Weighted cluster bounds for the Hubbard model on the square lattice of coupled ladders at n = 1

Spin-½ electrons move on an infinite two-dimensional lattice with sites A and B in each cell. Each cell's bonds, with the far end's cell offset in brackets, are of three types:
  α (in ladders): A–B, with t = 1
  β (in ladders): A–A(0,1), B–B(0,1), with t = 1
  γ (between ladders): B–A(1,0), with t = 0.8
Each site has four bonds.

  H = −Σ_bonds t T_ij + Σ_sites (U/2) q_i²,

with T_ij = Σ_σ (c†_iσ c_jσ + h.c.) and q_i = n_i − 1. Here U = 8. There is n = 1 electron per site, and e is the ground-state energy per site. How well do clusters of 2 to 8 sites, and stars, bound e from below?

Bounds are rounded outwards (lower ones down, upper ones up), and levels are rounded down unless marked “about”. Unless stated otherwise, gaps and percentages come from the printed numbers.

Single bonds. Sharing each site's terms equally among its bonds writes H as a sum of two-site operators h.
  α, 1 per cell: h = −T_12 + (q_1² + q_2²). With N = 0 to 4 electrons the lowest levels are 2, 0, 1 − √5 ≥ −1.2361, 0 and 2.
  β, 2 per cell: the same h as α.
  γ, 1 per cell: h = −0.8 T_12 + (q_1² + q_2²). The levels are 2, 0.2, 1 − 0.2√89 ≥ −0.8868, 0.2 and 2.
The minima add, so e ≥ [−1.2361 + 2 × (−1.2361) − 0.8868]/2 ≥ −2.2976.

Stars. Give each site its own terms and half of each of its bonds. Its neighbours then enter through a single orbital 2, with hopping ½√(Σt²).
  Σt² = 3 × 1² + 0.8², so h = −√0.91 T_12 + 4 q_1², with lowest levels 4, 2 − 0.1√491 ≥ −0.2159, 2 − 0.2√191 ≥ −0.7641, 2 − 0.1√491 ≥ −0.2159 and 4 for N = 0 to 4.
So e ≥ 2 × (−0.7641)/2 = −0.7641.

Upper bounds come from trial states. Uncorrelated sites, filled at random so as to minimize just the on-site terms, have energy 0. A Hartree–Fock state in a doubled cell (local spins up to 0.45, hardly any net spin) gives e ≤ −0.4266. Separate strips holding 7/8 of the bonds, in matrix-product states of bond dimension 120, give e ≤ −0.4450. A gap is the distance from a lower bound to −0.4450, relative to the energy 0.4450 gained over the uncorrelated sites.

Anderson's clusters. Averaging a ground state over the lattice's symmetries keeps its energy and gives equivalent terms equal means. All sites are equivalent. So if a cluster operator h has the same total coefficient, for each type of term, as one cell of H, then 2e = ⟨h⟩, which is at least the lowest level λ of h over all sectors of particle number and Sᶻ. Particle–hole symmetry makes a chemical potential unnecessary. A cluster's means refer to the lowest state of h, or to a mixture if there are several. Several clusters (I, II, …) may share h, and then their λ add. In equal sharing, each of them counts once for every symmetric copy that it has per cell. The table gives the lower bound on e when each total is shared equally, and when the shares are optimized. Sites are named by position, so B10 is site B of cell (1,0).
row | sites | shape | bonds | largest sector | equal weights | optimized | gap | seconds
(a) | A00 B00 A01; B00 B01 A10 | path; path | 1α 1β; 1β 1γ | 9 | −1.4793 | −1.3257 | 198% | <0.1
(b) | A00 B00 B01 A10 | star | 1α 1β 1γ | 36 | −1.4377 | −1.0653 | 139% | <0.1
(c) | A00 B00 A01 B01 A10 | 4-ring, one dangling site | 2α 2β 1γ | 100 | −1.1329 | −0.9777 | 120% | 0.1
(d) | B00 A01 B01 B02 A11 | star | 1α 2β 1γ | 100 | −1.0624 | −0.7500 | 69% | 0.1
(e) | A00 B00 A01 B01 A10 A11 | two 4-rings | 2α 3β 2γ | 400 | −0.9239 | −0.8911 | 100% | 0.3
(f) | A00 B00 A01 B01 B02 A11 | 4-ring, two dangling sites | 2α 3β 1γ | 400 | −0.9765 | −0.7223 | 62% | 0.6
(g) | A00 B00 A01 B01 A02 B02 A11 | two 4-rings, one dangling site | 3α 4β 1γ | 1225 | −0.9550 | −0.6964 | 56% | 1
(h) | A00 B00 A01 B01 A02 B02 A10 A11 | three 4-rings | 3α 5β 2γ | 4900 | −0.7978 | −0.6549 | 47% | 32
(i) | B01 A10 B10 A11 B11 A12 B12 A21 | two 4-rings, two dangling sites | 3α 4β 2γ | 4900 | −0.8795 | −0.6590 | 48% | 4
With equal weights (g) loses to some smaller cluster. Optimized, (d) with 5 sites beats every equal-weight row. At equal size, optimized (d) beats (c) and (f) beats (e) despite having fewer bonds.

Number the sites as listed, from 1. Row (a) has bonds α 12, β 13 in I and β 12, γ 13 in II. Its optimized weights round to
  h on I = −T_12 − 1.11 T_13 + 3.81 q_1² + 0.06 q_2² + 0.58 q_3².
  h on II = −0.89 T_12 − 0.8 T_13 + 3.04 q_1² + 0.47 q_2² + 0.04 q_3².
With 0, 1, 2, … electrons the lowest levels are about 4.45, 0.08, −1.34, −1.470, −1.34, 0.08, 4.45 on I; 3.55, 0.06, −1.08, −1.181, −1.08, 0.06, 3.55 on II. The proved minima give e ≥ [−1.4705 − 1.1809]/2 = −1.3257.

Row (d) has bonds α 23, β 13 34, γ 35. Its optimized weights round to
  h = −T_23 − 2(T_13 + T_34)/2 − 0.8 T_35 + 0.58(q_1² + q_4²)/2 + 0.29 q_2² + 7.17 q_3² − 0.04 q_5².
The levels are about 8.00, 0.34, −1.05, −1.28, −1.497, −1.500, −1.497, −1.28, −1.05, 0.34, 8.00. The proved minimum gives e ≥ −1.5000/2 = −0.7500.

Row (f) has bonds α 12 34, β 13 24 45, γ 46. Its optimized weights round to
  h = −0.15 T_12 − 0.85 T_34 − 0.12 T_13 − 1.03 T_24 − 0.85 T_45 − 0.8 T_46 + 0.13 q_1² + 0.71 q_2² + 0.4 q_3² + 6.31 q_4² + 0.26 q_5² + 0.19 q_6².
The levels are about 8.00, 1.20, −0.37, −0.80, −1.12, −1.30, −1.445, −1.30, −1.12, −0.80, −0.37, 1.20, 8.00. The proved minimum gives e ≥ −1.4447/2 ≥ −0.7224. A separate certificate, not shown, has less rounded coefficients, and its own minimum over all particle numbers gives −0.7223.

Row (i) has bonds α 23 45 67, β 24 35 46 57, γ 14 58. In its certificate, h is the sum over rows of the coefficient times the average of the operators.
operators | equal share | mean at equal shares (uncertified) | optimized coefficient, rounded
T_ij on α bonds, total −1:
  T_23, T_67 | 2/3 | 0.74 | −0.17
  T_45 | 1/3 | 0.24 | −0.83
q_i², total 8:
  q_1², q_8² | 1/4 | 0.08 | 0.01
  q_2², q_3², q_6², q_7² | 1/2 | 0.15 | 1.28
  q_4², q_5² | 1/4 | 0.23 | 6.71
The terms that leave no choice add −2(T_24 + T_35 + T_46 + T_57)/4 − 0.8(T_14 + T_58)/2.
The levels are about 8.00, 3.65, 0.48, −0.14, −0.69, −1.01, −1.25, −1.284, −1.318, −1.284, −1.25, −1.01, −0.69, −0.14, 0.48, 3.65, 8.00. The proved minimum gives e ≥ −1.3180/2 = −0.6590. Equal weights let ⟨T_23⟩ exceed ⟨T_45⟩ by 0.50, and the optimum brings both to about 0.49.

Reweighting (i) gains 0.2205, or 51% of its gap at equal weights. By the unrounded bounds of separate runs, reweighting only q_i² gives 46% of that gain and only T_ij gives 9%.

The gap 0.2140 of (i) splits among the terms of H by the difference of their uncertified means:
term | coefficient per site | mean in the bound | in the best trial state | part of the gap
T_ij on α bonds | −0.5 | 0.489 | 0.498 | −0.005
T_ij on β bonds | −1 | 0.735 | 0.484 | 0.251
T_ij on γ bonds | −0.4 | 0.729 | 0.180 | 0.220
q_i² | 4 | 0.153 | 0.090 | −0.252

Result: −0.6549 ≤ e ≤ −0.4450, a gap of 47%. The lower bound comes from row (h), by a separate certificate that is not shown. The best mean-field energy found, −0.4266, is too high by 0.0184 to 0.2283.